The best order of 5 unequal screened charges in a linear harmonic trap

5 classical particles move on the x axis: 2 of kind A (charge q = 1, trap energy 0.5x²), 1 of kind B (charge q = 3, trap energy 0.5x²), 1 of kind C (charge q = 6, trap energy 0.5x²) and 1 of kind D (charge q = 9, trap energy 0.5x²). A pair at distance r adds qq′ exp(−r)/r. Find the order in the ground state, and enclose its energy E₀.

Bounds, including the cost of other orders, are rounded outwards (lower ones down, upper ones up), and the closest rival's energy down and its slack up. Percentages come from the printed bounds.

Clusters first. Write each trap energy as kx²/2. The k total 5, so Lagrange's identity bounds the trap energy below by Σ_pairs kk′r²/10, and each pair can be minimized alone.
pair | number | energy | best r | minimum
AA | 1 | (1/10)r² + exp(−r)/r | 1.428 | 0.3718
AB | 2 | (1/10)r² + 3 exp(−r)/r | 1.876 | 0.5969
AC | 2 | (1/10)r² + 6 exp(−r)/r | 2.2 | 0.7862
AD | 2 | (1/10)r² + 9 exp(−r)/r | 2.402 | 0.9162
BC | 1 | (1/10)r² + 18 exp(−r)/r | 2.77 | 1.1745
BD | 1 | (1/10)r² + 27 exp(−r)/r | 2.998 | 1.3481
CD | 1 | (1/10)r² + 54 exp(−r)/r | 3.405 | 1.6860
So E₀ ≥ 9.17. The sum of a triple's three such pair energies has the minimum (certified as below) AAB 1.855 (×1), AAC 2.250 (×1), AAD 2.521 (×1), BAC 2.834 (×2), BAD 3.135 (×2), CAD 3.639 (×2), CBD 5.213 (×1). Each pair lies in 3 triples, and dividing the total by 3 gives E₀ ≥ 10.35. The 5 clusters of 4, divided by 3, give 11.64.

In a fixed order each pair energy is convex in x′ − x, so it lies above its tangent at trial positions, a constant force qq′ e⁻ʳ(1 + r)/r². The particles then decouple. With G the net force on one from the others, minimizing kx²/2 − Gx gives E ≥ E_trial − Σ (kx − G)²/(2k) for that whole order. Take CBAAD at −2.68, −0.83, 0.15, 0.84, 2.52. For each later particle, a row gives the distance, the pair energy and the force on that particle.
C₁ | 1.85, 1.529875, 2.3568 | 2.83, 0.125116, 0.1693 | 3.52, 0.050454, 0.0648 | 5.2, 0.057287, 0.0683
B₂ | 0.98, 1.148912, 2.3213 | 1.67, 0.338168, 0.5407 | 3.35, 0.282769, 0.3672
A₃ | 0.69, 0.726922, 1.7804 | 2.37, 0.35499, 0.5048
A₄ | 1.68, 0.998432, 1.5927
particle | G | kx | slack
C₁ | −2.6592 | −2.68 | 0.000216
B₂ | −0.8724 | −0.83 | 0.000899
A₃ | 0.2054 | 0.15 | 0.00153
A₄ | 0.7932 | 0.84 | 0.00110
D₅ | 2.533 | 2.52 | 8.45×10⁻⁵
The rows' pair energies sum to 1.762732 + 1.769849 + 1.081912 + 0.998432, and the trap adds 7.474900. The minimum for CBAAD is therefore in [13.0839, 13.0879].

trial for CBAAD | lower | upper | gap/E₀
equal spacing 1.3 from −2.6, matched to the equilibrium | −26 | 16 | 321%
equilibrium rounded to 0.1 | 12.40 | 13.13 | 5.6%
equilibrium rounded to 0.01 | 13.0839 | 13.0879 | 0.031%
equilibrium rounded to 0.001 | 13.0876241 | 13.0876268 | 2.1×10⁻⁵%
Measured from the final upper bound, the cluster bounds leave 30%, 21% and 11%.

The closest rival, CAABD, taken at −2.4, −0.92, −0.23, 0.74, 2.8, has the unbalanced forces −0.003, 0.061, −0.1004, 0.0374, 0.015, so it can't go below its energy less its slack, 13.1830 − 0.0078 = 13.1752. Certifying all 30 orders (up to reflection) at their equilibria, in interval arithmetic, took 0.04 s. The table has the lowest 14 and the highest two.
rank | order | spacings | E, at least
1 | CBAAD | 1.85, 0.98, 0.68, 1.68 | 13.0876262
2 | CAABD | 1.48, 0.68, 0.98, 2.06 | 13.1826
3 | CABAD | 1.49, 0.98, 0.98, 1.70 | 13.328
4 | BCAAD | 1.78, 1.25, 0.69, 1.69 | 14.36
5 | BAACD | 1.16, 0.67, 1.22, 2.38 | 14.85
6 | BACAD | 1.17, 1.21, 1.24, 1.72 | 15.04
7 | BDAAC | 1.96, 1.42, 0.68, 1.48 | 15.36
8 | BAADC | 1.16, 0.67, 1.39, 2.35 | 15.76
9 | ACABD | 1.25, 1.27, 0.99, 2.04 | 15.81
10 | BADAC | 1.18, 1.38, 1.40, 1.51 | 16.21
11 | ACBAD | 1.23, 1.62, 0.96, 1.68 | 16.22
12 | ABACD | 1.01, 1.00, 1.23, 2.36 | 16.30
13 | ADABC | 1.40, 1.45, 1.00, 1.81 | 16.60
14 | ABCAD | 0.98, 1.59, 1.22, 1.71 | 16.76
29 | ABCDA | 0.95, 1.54, 2.11, 1.34 | 21.28
30 | ABDCA | 0.95, 1.73, 2.09, 1.17 | 21.72
The first equilibrium's energy is at most 13.0876263. So 13.0876262 ≤ E₀ ≤ 13.0876263, and the ground state is CBAAD. Any inequivalent order costs at least 0.094 more, about 0.72% of E₀.